Exactly solvable pieces for the mixed-spin (1/2, 5/2) Heisenberg model on a 4/9-depleted simple cubic lattice, J = (1/4, 1/2, 1, 1/4)

Spins 1/2 (A and B sites) and 5/2 (C sites) sit on an infinite simple cubic lattice with 4/9 of its sites removed. Its 3D cell has five sites (A, B1, B2, C1, C2), and B1(−1,0,0) is B1 shifted by (−1,0,0) cells. Each cell's nine bonds form four symmetry classes:
class 1, J₁ = 1/4: A–B1, A–B1(−1,0,0), A–B2, A–B2(−1,0,0) (making one-dimensional strands)
class 2, J₂ = 1/2: B1–B2(0,0,−1), B1–B2(1,0,−1) (making chains)
class 3, J₃ = 1: A–C1, A–C2(0,1,0) (making three-site paths)
class 4, J₄ = 1/4: C1–C2 (making dimers)
H = Σ J Sᵢ·Sⱼ counts each bond once, with ħ = 1. Bound the ground-state energy per site, e.

Decimal bounds are rounded outwards (lower ones down, upper ones up). Gaps and percentages come from the printed numbers.

Let cₖ be the mean of ⟨S·S⟩ over class k. The classes have 4/5, 2/5, 2/5 and 1/5 bonds per site, so e = (1/5)c₁ + (1/5)c₂ + (2/5)c₃ + (1/20)c₄. An operator inequality on a small piece, averaged over its symmetry copies, constrains c₁, c₂, c₃ and c₄ in any state. Minimizing e under such constraints gives a lower bound. A piece's sites are numbered as listed, and a sum of spins shares its letter with its quantum number.

Single bonds allow −3/4 ≤ c₁, c₂ ≤ 1/4 for spins 1/2 and 1/2, −7/4 ≤ c₃ ≤ 5/4 for spins 1/2 and 5/2 and −35/4 ≤ c₄ ≤ 25/4 for spins 5/2 and 5/2, so e ≥ −23/16, with the optimum c = (−3/4, −3/4, −7/4, −35/4).

Stars.
(a) On the two-arm star {B1, B2(0,0,−1), B2(1,0,−1)}, K = S₂+S₃ and T = S₁+K give S₁·K = (1/2)T(T+1) − (1/2)K(K+1) − 3/8, with minimum −1 at (K, T) = (1, 1/2) (next 0 at (0, 1/2), then 1/2 at (1, 3/2)). Its two bonds of class 2 give 2c₂ ≥ −1, which the last optimum's −3/2 violates.
(b) On the two-arm star {C1, A, C2}, K = S₂+S₃ and T = S₁+K give S₁·K = (1/2)T(T+1) − (1/2)K(K+1) − 35/8, with minimum −10 at (K, T) = (3, 1/2) (next −17/2 at (3, 3/2), then −7 at (2, 1/2)). Its bonds 1–2 (class 3) and 1–3 (class 4) give c₃ + c₄ ≥ −10, which the last optimum's −21/2 violates.
(c) On the three-arm star {A, B1, C1, C2(0,1,0)}, K = S₂+S₃+S₄ and T = S₁+K give S₁·K = (1/2)T(T+1) − (1/2)K(K+1) − 3/8, with minimum −13/4 at (K, T) = (11/2, 5) (next −11/4 at (9/2, 4), then −9/4 at (7/2, 3)). Its bonds 1–2 (class 1) and 1–3, 1–4 (class 3) give c₁ + 2c₃ ≥ −13/4, which the last optimum's −17/4 violates.
(d) On the three-arm star {B1, A, B2(0,0,−1), B2(1,0,−1)}, K = S₂+S₃+S₄ and T = S₁+K give S₁·K = (1/2)T(T+1) − (1/2)K(K+1) − 3/8, with minimum −5/4 at (K, T) = (3/2, 1) (next −3/4 at (1/2, 0), then 1/4 at (1/2, 1)). Its bonds 1–2 (class 1) and 1–3, 1–4 (class 2) give c₁ + 2c₂ ≥ −5/4, which the last optimum's −9/4 violates.
By (a), (b), (c) and (d), e = (3/40)(2c₂) + (1/20)(c₃ + c₄) + (7/40)(c₁ + 2c₃) + (1/40)(c₁ + 2c₂) ≥ −3/40 − 1/2 − 91/160 − 1/32 = −47/40, now at c = (−1/4, −1/2, −3/2, −17/2).

Complete multipartite pieces.
(e) On the square {A, B2(0,0,−1), B1, B1(−1,0,0)} (opposite corners first), K = S₁+S₂, L = S₃+S₄ and T = K+L give K·L = (1/2)T(T+1) − (1/2)L(L+1) − (1/2)K(K+1), with minimum −2 at (K, L, T) = (1, 1, 0) (next −1 at (1, 1, 1)). Its bonds 1–3, 1–4 (class 1) and 2–3, 2–4 (class 2) give 2c₁ + 2c₂ ≥ −2, which the last optimum's −3/2 satisfies.
They gain nothing, as c = (−1/4, −1/2, −3/2, −17/2) still satisfies both inequalities kept for these pieces. The other is 4c₁ ≥ −2, from equal weights on the square {A, A(1,0,0), B1, B2} (opposite corners first).

Trial states give upper bounds.
Put B1, B2 and C1 down and A and C2 up, reversing with each step along the second or third axis. Then 4 of 4, 2 of 2, 2 of 2 and 1 of 1 bonds are antiparallel, so c = (−1/4, −1/4, −5/4, −25/4) and e ≤ −73/80 = −0.9125.
On each antiparallel bond of class 2, 3 or 4, with i up and j down, now apply exp(−2iθ SˣᵢSʸⱼ), and write s = sin θ, u = cos θ. These gates commute, and a partner of spin S shortens a site's mean spin by u^(2S). Summing 2S over a site's partners gives m = 10 (A), 2 (B1, B2) and 6 (C1, C2). With g = uᵐ⁻¹, a gated bond's ⟨S·S⟩ is multiplied by gᵢgⱼ + s(gᵢ + gⱼ), and any other's by u^(2S) for each partner that its ends don't share:
  c₁ = −(1/4)u¹²
  c₂ = −(1/4)u² − (1/2)su
  c₃ = −(5/4)u¹⁴ − (5/4)su⁵ − (5/4)su⁹
  c₄ = −(25/4)u¹⁰ − (25/2)su⁵
At s = 0.15, c ≈ (−0.21809, −0.31853, −1.41231, −7.34912) and e ≤ −1.0397.

Each row keeps the pieces above it, except in the last column. Gaps run from the exact fractions above to the −1.0397 of the gated state, relative to its magnitude.
pieces added | inequalities kept for these pieces (the strongest for each left side) | e ≥ | gap | e ≥ from these and single bonds
single bonds | 8 | −1.4375 | 38% | −1.4375
stars | 11 | −1.1750 | 13% | −1.1750
complete multipartite pieces | 2 | −1.1750 | 13% | −1.3375
The last column also rests on:
  for complete multipartite pieces, e = (2/5)c₃ + (1/20)c₄ + (1/10)(2c₁ + 2c₂) ≥ −7/10 − 7/16 − 1/5 = −107/80
Of the inequalities kept in all rows together, seven aren't printed above, as no bound in the table needs them.

So −1.1750 ≤ e ≤ −1.0397. The gated state leaves slack 0.3629 in (a), 1.2386 in (b), 0.2073 in (c) and 0.3949 in (d). Multiplied by 3/40, 1/20, 7/40 and 1/40, that is 20%, 46%, 27% and 7% of the gap of 0.1353. With e ≤ −1.0397, single bonds and the lettered inequalities force −0.500 ≤ c₂ ≤ 0.239; c₃ ≤ −1.005; c₄ ≤ −5.794.